Two qubits with ZZ coupling, and two modes with transverse coupling

With Pauli matrices X, Y, Z and untruncated oscillators a and b, in units of a's quantum,
H = 0.25(Z₁ + Z₂) − 0.25Z₁Z₂ + a†a + 2b†b + 0.6(X₁ + X₂)(a + a†) + 0.3X₂(b + b†).
Bound the ground energy E from below, by sums of squares and by constraints on the ground state's moments.

Bounds are rounded outwards (lower ones down, upper ones up). Gaps and percentages come from the printed numbers, unless stated otherwise.

H is real and commutes with Z₁Z₂(−1)^(a†a + b†b). A Ritz state with up to 16 quanta gives E ≤ −1.59050572, which is S ≈ 0.841 below the uncoupled level at −0.750. Dropping the squares A†A with A = 0.6(X₁ + X₂) + a and 2A†A with A = 0.15X₂ + b leaves −0.765 + 0.25(Z₁ + Z₂) − 0.72X₁X₂ − 0.25Z₁Z₂, so E ≥ −1.8916, a gap of 0.36 S.

Any other squares A†A may be dropped too, if what remains acts on the qubits alone. Letting A combine a, a†, b, b† and qubit operators of the same symmetry gives −1.6677, closing 74% of that gap. Further terms in A, the best pair first, with the runners-up in brackets:
Z₁Z₂a and Z₁Z₂a†: −1.6250, 89% closed (in their place, the pair with Y₁Y₂a would reach about −1.6272 and that with X₁X₂a −1.6358).
Y₁Y₂a and Y₁Y₂a†: −1.6066, 95% closed (in their place, the pair with X₁X₂a would reach about −1.6066 and that with Z₂a −1.6179).
Z₁b and Z₁b†: −1.6055, 95% closed (in their place, the pair with iY₁X₂b would reach about −1.6055 and that with X₁X₂b −1.6057).

Pruned and rounded, such a certificate is H = R + Σ Qᵢⱼvᵢ†vⱼ, with Q positive semidefinite and given by its lower triangle:
v = (X₂, X₁Z₂, iY₁Z₂, Z₁X₂, iZ₁Y₂, b, Y₁Y₂a, Y₁Y₂a†, Z₁Z₂a, Z₁Z₂a†),
Q = [0.08; −0.01, 0.045; 0.031, −0.129, 0.387; −0.008, 0.041, −0.116, 0.041; 0.053, −0.12, 0.335, −0.121, 0.396; 0.3, 0, 0, 0, 0, 2; 0, 0.1, −0.288, 0.097, −0.268, 0, 0.25; 0, −0.1, 0.288, −0.097, 0.268, 0, −0.249, 0.25; 0.03, −0.104, 0.3, −0.099, 0.3, 0, −0.235, 0.235, 0.25; 0.03, −0.104, 0.3, −0.099, 0.3, 0, −0.235, 0.235, 0.249, 0.25].
Expanding reproduces H's terms with oscillators, for example:
X₁a: 0.3 + 0.3 + 0.268 − 0.268 = 0.6
X₂a: 0.288 − 0.288 + 0.3 + 0.3 = 0.6
X₂b: 0.3
a†a: 0.25 + 0.25 + 0.25 + 0.25 = 1
b†b: 2
iY₁a: 0.104 − 0.104 = 0
iY₂a: 0.099 − 0.099 = 0
X₁Z₂a: 0.097 − 0.097 = 0
Z₁X₂a: 0.1 − 0.1 = 0
iZ₁Y₂a: −0.03 + 0.03 = 0
What remains is R = −1.449 + 0.008(Z₁ + Z₂) − 0.2X₁X₂ − 0.144(Y₁Y₂ + Z₁Z₂), whose lowest eigenvalue gives E ≥ −1.652. This short version closes 80% of the first gap.

Allowing every A that is linear in the oscillators is the same as minimizing ⟨H⟩ over moments of degree 2 with all ⟨A†A⟩ ≥ 0, and gives −1.6053. An eigenstate also has ⟨[H, O]⟩ = 0, which that optimum violates. Of the most violated cases, these four gain most, with shares from unrounded bounds:
[H, Z₁X₂a] = −0.6Z₁ − 0.6iY₁X₂ − 0.5iY₂a − Z₁X₂a + 0.5iZ₁Y₂a − 1.2i(Y₁X₂a² + Y₁X₂a†a) has the mean −0.20. Imposed alone, it closes 60% of what is left.
[H, X₁Z₂a] = −0.6Z₂ − 0.6iX₁Y₂ − 0.5iY₁a − X₁Z₂a + 0.5iY₁Z₂a − 1.2i(X₁Y₂a² + X₁Y₂a†a) − 0.6i(X₁Y₂ab + X₁Y₂b†a) has the mean −0.20. Imposed alone, it closes 59% of what is left.
[H, X₁X₂a²] = −1.2(X₁a + X₂a) − 2X₁X₂a² + 0.5i(X₁Y₂a² + Y₁X₂a²) has the mean 0.16. Imposed alone, it closes 19% of what is left.
[H, iY₁a] = −0.6Z₁ − 0.6iY₁X₂ + 0.5X₁a − iY₁a − 0.5X₁Z₂a − 1.2(Z₁a² + Z₁a†a) has the mean 0.20. Imposed alone, it closes 12% of what is left.
A ground state has ⟨O†[H, O]⟩ ≥ 0 as well, since O cannot lower its energy. The cases that limit the fourth moments are
O = a²: ⟨1.2(X₁a†²a + X₂a†²a) + 2a†²a²⟩ ≤ 0.
O = ab: ⟨0.3X₂a†b†a + 0.6(X₁a†b†b + X₂a†b†b) + 3a†b†ab⟩ ≤ 0.
O = b²: ⟨0.6X₂b†²b + 4b†²b²⟩ ≤ 0.

In the table O runs over the products whose commutator fits the degree, and ⟨Oᵢ†[H, Oⱼ]⟩ is a positive matrix.
constraints | moments | lower bound | gap/S | time
degree 2: squares | 65 | −1.6053 | 0.018 | 30 ms
and [H, O] | 65 | −1.5927 | 0.0026 | 30 ms
and O†[H, O] | 65 | −1.5924 | 0.0023 | 70 ms
degree 4: squares alone | 291 | −1.6053 | 0.018 | 0.3 s
and O†[H, O] for O = a², ab, b² | 291 | −1.5926 | 0.0025 | 0.2 s
and [H, O] | 291 | −1.59075 | 2.9e-4 | 0.3 s
and O†[H, O] | 291 | −1.59050573* | 1.2e-8 | 2 s
*Proved, but the solver was too inaccurate to tell whether these constraints give more.
Squares of degree 4 alone gain nothing, as their quartic terms cannot cancel. The solver's residuals are bounded with the ground state's ‖aᵏψ‖ ≤ 1.2ᵏ and ‖bᵏψ‖ ≤ 0.15ᵏ, which follow from taking those powers for O. Maximizing ⟨H⟩ under the last row's constraints gives E ≤ −1.5905051 with no trial state.

With ⟨H⟩ held below the Ritz bound, the sixth row encloses these moments of the equal mixture of ground states:
moment | first row's optimum (uncertified) | proved
⟨Z₁⟩ | −0.278 | [−0.323, −0.317]
⟨Z₂⟩ | −0.270 | [−0.315, −0.308]
⟨Z₁Z₂⟩ | 0.295 | [0.248, 0.258]
⟨X₁a⟩ | −1.079 | [−1.041, −1.032]
⟨X₂a⟩ | −1.080 | [−1.042, −1.034]
⟨X₂b⟩ | −0.140 | [−0.1388, −0.1382]
⟨a²⟩ | 1.295 | [1.240, 1.250]
⟨a†a⟩ | 1.240 | [1.15, 1.17]
⟨b†b⟩ | 0.020 | [0.0196, 0.0199]